Handy–Bessis bounds for the potential −10x⁶ + 15x⁴ − 20x² on −1 < x < 1

A particle is held in −1 < x < 1 by hard walls, where ψ = 0. It has H = p² + V, with V = −10x⁶ + 15x⁴ − 20x² and ħ = 2m = 1. Bound the lowest level, E₀.

Bounds, including derived ones, are rounded outwards (lower ones down, upper ones up). Widths and widening factors come from the printed numbers.

The lowest state has no node, so μₜ = ∫xᵗψ dx are the moments of a positive measure. For a test function h, (H − E)h = R with
  R = −h″ + (−10x⁶ + 15x⁴ − 20x² − E)h.
At E = E₀, ∫Rψ dx = −σh(−1) − σh(1), where σ = |ψ′| at x = 1. Taking h = xᵗ for even t gives
  −10μₜ₊₆ + 15μₜ₊₄ − 20μₜ₊₂ − Eμₜ − t(t − 1)μₜ₋₂ + 2σ = 0
With μ₀ = 1, in terms of E, μ₂, μ₄ and μ₆,
  σ = 0.5E + 10μ₂ − 7.5μ₄ + 5μ₆
  μ₈ = −0.2 + 0.1E + 2μ₂ − 0.1Eμ₂ − 3.5μ₄ + 2.5μ₆
  μ₁₀ = −0.3 + 0.25E + 3.8μ₂ − 0.15Eμ₂ − 6.75μ₄ − 0.1Eμ₄ + 2.75μ₆
  μ₁₂ = −0.05 + 0.275E + 3.7μ₂ − 0.025Eμ₂ − 7.625μ₄ − 0.15Eμ₄ + 0.125μ₆ − 0.1Eμ₆
  μ₁₄ = (210 + 13E − 4E² − 20μ₂ + 25Eμ₂ + 4E²μ₂ + 225μ₄ + 130Eμ₄ − 3965μ₆ − 160Eμ₆)/400

Their Hankel matrix must be positive, also when weighted by 1 − x². For instance,
  μ₄μ₈ − μ₆² = −0.2μ₄ + 0.1Eμ₄ + 2μ₂μ₄ − 0.1Eμ₂μ₄ − 3.5μ₄² + 2.5μ₄μ₆ − μ₆² ≥ 0
Where that fails, some h has R > 0 and is not negative at a wall, which the integral above forbids at E₀. At E = −1.4,
  h = −x⁴ + 1.06
  h″ = −12x²
  R = 10x¹⁰ − 15x⁸ + 9.4x⁶ + 14.5x⁴ − 9.2x² + 1.484
R is positive for −1 < x < 1, with minimum 0.18 at x ≈ ±0.526. As h > 0 too, the local energy E + R/h exceeds E, and E₀ > −1.4 (Barta).
At E = −0.07,
  h = x⁶ − 2.52x⁴ + 0.04x² + 1.481
  h″ = 30x⁴ − 30.24x² + 0.08
  R = −10x¹² + 40.2x¹⁰ − 58.2x⁸ + 36.26x⁶ − 8.7614x⁴ + 0.6228x² + 0.02367
R is positive for −1 < x < 1, with minimum 0.0060 at x ≈ ±0.471. Also h > 0, so E₀ > −0.07.
At E = 3,
  h = −x⁴ + 4x² − 2.9
  h″ = −12x² + 8
  R = 10x¹⁰ − 55x⁸ + 109x⁶ − 120.5x⁴ + 58x² + 0.7
R is positive for −1 < x < 1, with minimum 0.70 at x = 0. Here h(1) = 0.1, and h changes sign at x ≈ ±0.975. Kept only where h < 0, so that hR < 0, the test function is a trial state of energy below E, so E₀ < 3.
At E = 0,
  h = −x⁶ + 2.44x⁴ − 0.01x² − 1.4297
  h″ = −30x⁴ + 29.28x² − 0.02
  R = 10x¹² − 39.4x¹⁰ + 56.7x⁸ − 34.653x⁶ + 8.7545x⁴ − 0.686x² + 0.02
R is positive for −1 < x < 1, with minimum 0.0027 at x ≈ ±0.709. Here h(1) = 0.0003, and h changes sign just inside the walls, so E₀ < 0.
The table has the best bounds found as more moments are used, each with an exactly checked h. Diagonalization guides the search for E. The interval's width is relative to the first excitation energy, E₁ − E₀ ≈ 5.16.

moments up to | largest parity block | E₀ | width | seconds
x⁶ | 2 | ≥ −15.1 | — | 0.04
x⁸ | 3 | ≥ −3.8 | — | 0.05
x¹⁰ | 3 | [−1.0, 2.5] | 0.68 | 0.05
x¹² | 4 | [−0.055, −0.003] | 0.010 | 0.07
x¹⁴ | 4 | [−0.042, −0.010] | 0.0062 | 0.05
x¹⁶ | 5 | [−0.036, −0.012] | 0.0047 | 0.04
x²⁰ | 6 | [−0.02582, −0.02567] | 2.9×10⁻⁵ | 0.07
x²⁴ | 7 | [−0.0257428, −0.0257362] | 1.3×10⁻⁶ | 0.08
x²⁸ | 8 | [−0.02573916, −0.02573910] | 1.2×10⁻⁸ | 0.1

With moments up to x¹²: leaving out the matrix weighted by 1 − x² widens the interval to [−1.0, −0.003], by a factor of 19.

E₀ is concave in the coefficient of x² in V, with slope ⟨x²⟩. The same method gives E₀ ≥ −0.2029082 at −21 and E₀ ≥ 0.1478436 at −19. The chords to E₀ ≤ −0.02573910 at −20 put ⟨x²⟩ in [0.1735, 0.1772], and diagonalization gives 0.1754.

Let E* be the lowest level for odd states. With test functions x h,
  R = −h″ − 2x⁻¹h′ + (−10x⁶ + 15x⁴ − 20x² − E)h
  −10μₜ₊₆ + 15μₜ₊₄ − 20μₜ₊₂ − Eμₜ − t(t + 1)μₜ₋₂ + 2σ = 0
  σ = 0.5E + 10μ₂ − 7.5μ₄ + 5μ₆
  μ₈ = −0.6 + 0.1E + 2μ₂ − 0.1Eμ₂ − 3.5μ₄ + 2.5μ₆
  μ₁₀ = −0.9 + 0.25E + 3μ₂ − 0.15Eμ₂ − 6.75μ₄ − 0.1Eμ₄ + 2.75μ₆
At E = 4.6,
  h = x⁶ − x⁴ − 4x² + 4.01
  h′ = 6x⁵ − 4x³ − 8x
  h″ = 30x⁴ − 12x² − 8
  R = −10x¹² + 25x¹⁰ + 5x⁸ − 84.7x⁶ + 102.75x⁴ − 41.8x² + 5.554
R is positive for −1 < x < 1, with minimum 0.049 at x ≈ ±0.570. Also h > 0, so E* > 4.6.
At E = 5.25,
  h = x⁸ − 4.4x⁶ + 4.16x⁴ + 4.9x² − 5.658
  h′ = 8x⁷ − 26.4x⁵ + 16.64x³ + 9.8x
  h″ = 56x⁶ − 132x⁴ + 49.92x² + 9.8
  R = −10x¹⁴ + 59x¹² − 127.6x¹⁰ + 96.15x⁸ − 2.02x⁶ − 19.91x⁴ + 4.235x² + 0.3045
R is positive for −1 < x < 1, with minimum 0.035 at x ≈ ±0.674. Here h(1) = 0.002, and h changes sign just inside the walls, so E* < 5.25.
Moments up to x²⁸ put E* in [5.13707782, 5.13707789], and E* − E₀ in [5.16281692, 5.16281705].